Ground state of 5 logarithmic charges on the half-line x > −3 beside 2 fixed charges

5 classical unit charges move on the half-line x > −3, with the pair energy −ln|x − x′|. Each also has the energy U(x) = (1/2)x − ln|x + 3| − 5 ln|x|, from a uniform field, a charge 1 fixed at −3 and a charge 5 fixed at 0. Find the lowest energy E₀, and how many charges lie on each side of 0.

Bounds, including the cost of any other n, are rounded outwards (lower ones down, upper ones up). Gaps come from the printed bounds.

With the order fixed, and the number n of charges left of 0, every term is convex, so the energy lies above its tangent plane and a stationary point is that sector's minimum. Following Stieltjes, let y = Π(x − x_i). The force on x_i from the other mobile charges is y″/(2y′), and must equal U′ = 1/2 − 1/(x + 3) − 5/x. So (x² + 3x)y″ + (−x² + 9x + 30)y′ vanishes at all 5 zeros of y, and is a multiple of y. The leading power fixes the factor as −5x + λ, with λ still free.

Moving −5xy to the left leaves a tridiagonal eigenvalue problem for λ:
1 ↦ 5x
x ↦ 4x² + 9x + 30
x² ↦ 3x³ + 20x² + 66x
x³ ↦ 2x⁴ + 33x³ + 108x²
x⁴ ↦ x⁵ + 48x⁴ + 156x³
x⁵ ↦ 65x⁵ + 210x⁴
The leading minors of λ minus this matrix, by the three-term recursion, are
λ
λ² − 9λ − 150
λ³ − 29λ² − 234λ + 3000
λ⁴ − 62λ³ + 399λ² + 13638λ − 50400
λ⁵ − 110λ⁴ + 3063λ³ + 3534λ² − 632016λ + 1483200
λ⁶ − 175λ⁵ + 10003λ⁴ − 182541λ³ − 945516λ² + 39700260λ − 85824000

The last has 6 real roots. Each gives a y with a different n, as isolating its zeros in interval arithmetic shows, so every sector is covered. Σx and E use the unrounded zeros.
λ | Σx | zeros | n | E, at least
−13.036 | 78.036 | 5.714, 9.571, 14.25, 20.181, 28.32 | 0 | −62.788539
2.345 | 62.655 | −2.623, 7.607, 12.481, 18.5, 26.69 | 1 | −62.796477
18.596 | 46.404 | −2.762, −2.185, 10.148, 16.442, 24.762 | 2 | −58.2941
36.102 | 28.898 | −2.829, −2.428, −1.798, 13.627, 22.326 | 3 | −49.3584
55.133 | 9.867 | −2.868, −2.563, −2.098, −1.481, 18.877 | 4 | −35.8563
75.86 | −10.86 | −2.895, −2.651, −2.282, −1.803, −1.23 | 5 | −17.4860
Each sector attains its E, so −62.796477 ≤ E₀ ≤ −62.796476, with n = 1. Any other n costs at least 0.0079 more. For n = 1, y ≈ x⁵ − 62.66x⁴ + 1325x³ − 10284x² + 9610x + 123000.

Cluster bounds, for comparison. Averaging over all subsets of m charges, E is 20/(m(m − 1)) times the mean energy of a subset in the weaker field tU, with t = (m − 1)/4. The same equation gives a subset's minimum. The last column is the gap per pair, relative to the unit coupling.
m | t | best positions | minimum | factor | lower bound | gap
2 | 1/4 | 7.619, 23.591 | −6.76978 | 10 | −67.698 | 49%
3 | 1/2 | 6.581, 14.242, 25.996 | −19.49459 | 10/3 | −64.982 | 22%
4 | 3/4 | 6.049, 11.145, 17.851, 27.383 | −38.17976 | 5/3 | −63.633 | 8.4%